Ground-state bootstrap of a ring of quartic oscillators with one diagonal

On the whole of ℝ⁴, with ħ = 1, H = ½(p_x² + p_y² + p_z² + p_w²) + V and
  V = (x² + y² + z² + w²) + 0.25(x⁴ + y⁴ + z⁴ + w⁴) + 0.25(xw + yz + zw) + 0.5[(x − y)² + (x − z)²].
Bound the ground energy E₀ on both sides.

Bounds, including derived ones, are rounded outwards (lower ones down, upper ones up). Widths and growth factors come from the printed numbers, and keep two significant digits.

Expanded, V = 0.25x⁴ + 0.25y⁴ + 0.25z⁴ + 0.25w⁴ + 2x² − xy − xz + 0.25xw + 1.5y² + 0.25yz + 1.5z² + 0.25zw + w². The ground state is invariant under (x, y, z, w) → (−x, −y, −z, −w). The partial derivatives of V are
  V_x = x³ + 4x − y − z + 0.25w
  V_y = y³ − x + 3y + 0.25z
  V_z = z³ − x + 0.25y + 3z + 0.25w
  V_w = w³ + 0.25x + 0.25z + 2w
Stationarity, ⟨[H, O]⟩ = 0, gives
  O = xp_x: ⟨p_x²⟩ = ⟨x⁴⟩ + 4⟨x²⟩ − ⟨xy⟩ − ⟨xz⟩ + 0.25⟨xw⟩
  O = yp_y: ⟨p_y²⟩ = ⟨y⁴⟩ − ⟨xy⟩ + 3⟨y²⟩ + 0.25⟨yz⟩
  O = zp_z: ⟨p_z²⟩ = ⟨z⁴⟩ − ⟨xz⟩ + 0.25⟨yz⟩ + 3⟨z²⟩ + 0.25⟨zw⟩
  O = wp_w: ⟨p_w²⟩ = ⟨w⁴⟩ + 0.25⟨xw⟩ + 0.25⟨zw⟩ + 2⟨w²⟩
  O = xp_y − yp_x: −⟨x³y⟩ + ⟨xy³⟩ − ⟨x²⟩ − ⟨xy⟩ + 0.25⟨xz⟩ + ⟨y²⟩ + ⟨yz⟩ − 0.25⟨yw⟩ = 0
  O = xp_z − zp_x: −⟨x³z⟩ + ⟨xz³⟩ − ⟨x²⟩ + 0.25⟨xy⟩ − ⟨xz⟩ + 0.25⟨xw⟩ + ⟨yz⟩ + ⟨z²⟩ − 0.25⟨zw⟩ = 0
So E₀ = ⟨ε⟩, with ε = 0.75x⁴ + 0.75y⁴ + 0.75z⁴ + 0.75w⁴ + 4x² − 2xy − 2xz + 0.5xw + 3y² + 0.5yz + 3z² + 0.5zw + 2w².

Every state has ⟨O†O⟩ ≥ 0, and the ground state also has ⟨O†[H, O]⟩ ≥ 0, as O cannot lower its energy. For O = ∂_x + W, with a polynomial W, these are ⟨P⟩ ≥ 0 and ⟨N⟩ ≥ 0, where
  P = xV_x + W² − W_x, N = ½V_xx − 2WV_x + 0.5|∇W|², and likewise in the other variables.

From below:
  O = ∂_x + 2x − 0.26y − 0.26z + 0.08w: P₁ = x⁴ + 8x² − 2.04xy − 2.04xz + 0.57xw + 0.0676y² + 0.1352yz − 0.0416yw + 0.0676z² − 0.0416zw + 0.0064w² − 2
  O = ∂_y − 0.26x + 1.8y + 0.05z: P₂ = y⁴ + 0.0676x² − 1.936xy − 0.026xz + 6.24y² + 0.43yz + 0.0025z² − 1.8
  O = ∂_z − 0.26x + 0.05y + 1.8z + 0.08w: P₃ = z⁴ + 0.0676x² − 0.026xy − 1.936xz − 0.0416xw + 0.0025y² + 0.43yz + 0.008yw + 6.24z² + 0.538zw + 0.0064w² − 1.8
  O = ∂_w + 0.08x + 0.08z + 1.5w: P₄ = w⁴ + 0.0064x² + 0.0128xz + 0.49xw + 0.0064z² + 0.49zw + 4.25w² − 1.5
  ε − 0.5P₁ − 0.5P₂ − 0.5P₃ − 0.5P₄ = 0.25x⁴ + 0.25y⁴ + 0.25z⁴ + 0.25w⁴ − 0.0708x² + 0.001xy − 0.0054xz − 0.0092xw − 0.15505y² + 0.0024yz + 0.0168yw − 0.15825z² + 0.0068zw − 0.1314w² + 3.55
This is 3.466 plus a sum of squares, whose exact Gram matrix has size 11.
Hence E₀ ≥ 3.466.

From above:
  O = ∂_x + 2.21x + 0.012y + 0.009z − 0.003w: N₅ = −4.42x⁴ − 0.024x³y − 0.018x³z + 0.006x³w − 16.18x² + 4.324xy + 4.348xz − 1.081xw + 0.024y² + 0.042yz − 0.012yw + 0.018z² − 0.0105zw + 0.0015w² + 4.442167
  O = ∂_y + 0.012x + 1.99y + 0.038z − 0.012w: N₆ = −0.024xy³ − 3.98y⁴ − 0.076y³z + 0.024y³w + 0.024x² + 3.908xy + 0.07xz − 0.024xw − 10.44y² − 1.223yz + 0.072yw − 0.019z² + 0.006zw + 3.480916
  O = ∂_z + 0.009x + 0.038y + 1.99z − 0.02w: N₇ = −0.018xz³ − 0.076yz³ − 3.98z⁴ + 0.04z³w + 0.018x² + 0.0715xy + 3.926xz − 0.0445xw − 0.019y² − 1.223yz − 0.009yw − 10.44z² − 0.875zw + 0.01w² + 3.4810125
  O = ∂_w − 0.003x − 0.012y − 0.02z + 1.77w: N₈ = 0.006xw³ + 0.024yw³ + 0.04zw³ − 3.54w⁴ + 0.0015x² + 0.006xy + 0.0115xz − 0.873xw + 0.006yz + 0.048yw + 0.01z² − 0.805zw − 5.58w² + 2.5667265
  −ε − 0.24N₅ − 0.28N₆ − 0.27N₇ − 0.31N₈ = 0.3108x⁴ + 0.00576x³y + 0.00432x³z − 0.00144x³w + 0.00672xy³ + 0.00486xz³ − 0.00186xw³ + 0.3644y⁴ + 0.02128y³z − 0.00672y³w + 0.02052yz³ − 0.00744yw³ + 0.3246z⁴ − 0.0108z³w − 0.0124zw³ + 0.3474w⁴ − 0.128845x² − 0.153165xy − 0.126705xz + 0.048805xw − 0.07743y² + 0.16071yz − 0.02973yw − 0.1833z² − 0.01336zw − 0.27326w² − 3.77633515
This is −3.94 plus a sum of squares, whose exact Gram matrix has size 11.
Hence E₀ ≤ 3.94.

Give weight 1 to x, y, z and w and weight 2 to each momentum. Both conditions, for all O up to a total weight, and stationarity, for products of two such O, form a semidefinite program in the moments. Its least and greatest ⟨H⟩ bound E₀, and its duals are checked exactly. The width between the bounds is relative to the zero-point energy, E₀ − min V ≈ 3.63.

constraints | free moments | lower | upper | width | seconds
⟨V⟩ with position moments only | 45 | −0.0001 | none | — | 0.04
weight 2, without ⟨O†[H, O]⟩ ≥ 0 | 39 | 3.48 | none | — | 0.07
weight 2 (19 operators) | 39 | 3.48 | 3.84 | 0.099 | 0.1
weight 3 (55 operators) | 143 | 3.63360 | 3.6390 | 0.0015 | 3

Trial states give E₀ ≤ 3.667 (Hartree product) and E₀ ≤ 3.63383 (15 oscillator states a variable). The bootstrap's upper bound passes the first at weight 3.

With constraints left out at weight 3, each bound's distance from the opposite end of the best interval, [3.63360, 3.63383], grows by the factor in brackets:

restriction | lower | upper
⟨O†[H, O]⟩ ≥ 0 only to weight 2, stationarity kept | 3.48 (×670) | 3.84 (×38)
⟨O†O⟩ only to weight 2 | 3.48 (×670) | 3.84 (×38)
no O of weight 3 acts on x | 3.603 (×130) | 3.673 (×7.3)
no O of weight 3 acts on z | 3.597 (×160) | 3.684 (×9.3)
no O of weight 3 acts on w | 3.586 (×210) | 3.703 (×13)

The same constraints bound other means. The further columns are uncertified.

mean of | certified at weight 3 | a loose optimum at weight 2, without ⟨O†[H, O]⟩ ≥ 0 | Hartree product state
x² | [0.24029, 0.24102] | 0.26 | 0.23
y² | [0.2627, 0.2639] | 0.28 | 0.26
z² | [0.2634, 0.2647] | 0.29 | 0.26
w² | [0.2957, 0.2982] | 0.33 | 0.30
xy | [0.02932, 0.02988] | 0.036 | 0 within 10⁻⁴
zw | [−0.01331, −0.01231] | −0.017 | 0 within 10⁻⁴
yw | [−0.00216, −0.00120] | −0.0025 | 0 within 10⁻⁴
x⁴ | [0.1696, 0.1734] | 0.066 | 0.16
p_x² | [1.0706, 1.0722] | 1.01 | 1.08

O = −0.56x − 0.34y − 0.6z + w + 0.01x³ has zero mean, ⟨O[H, O]⟩ ≤ 0.8907 and ⟨O²⟩ ≥ 0.553, so E₁ − E₀ ≤ 1.611 (diagonalization gives 1.599). The variance of w is at least 0.295, so the dipole sum rule makes its polarizability at least 4 × 0.295² ≥ 0.348. The harmonic approximation min V + ½Σω, with min V ≈ 0 and ω ≈ 1.32, 1.54, 1.67, 2.26, gives 3.395, which is provably too low.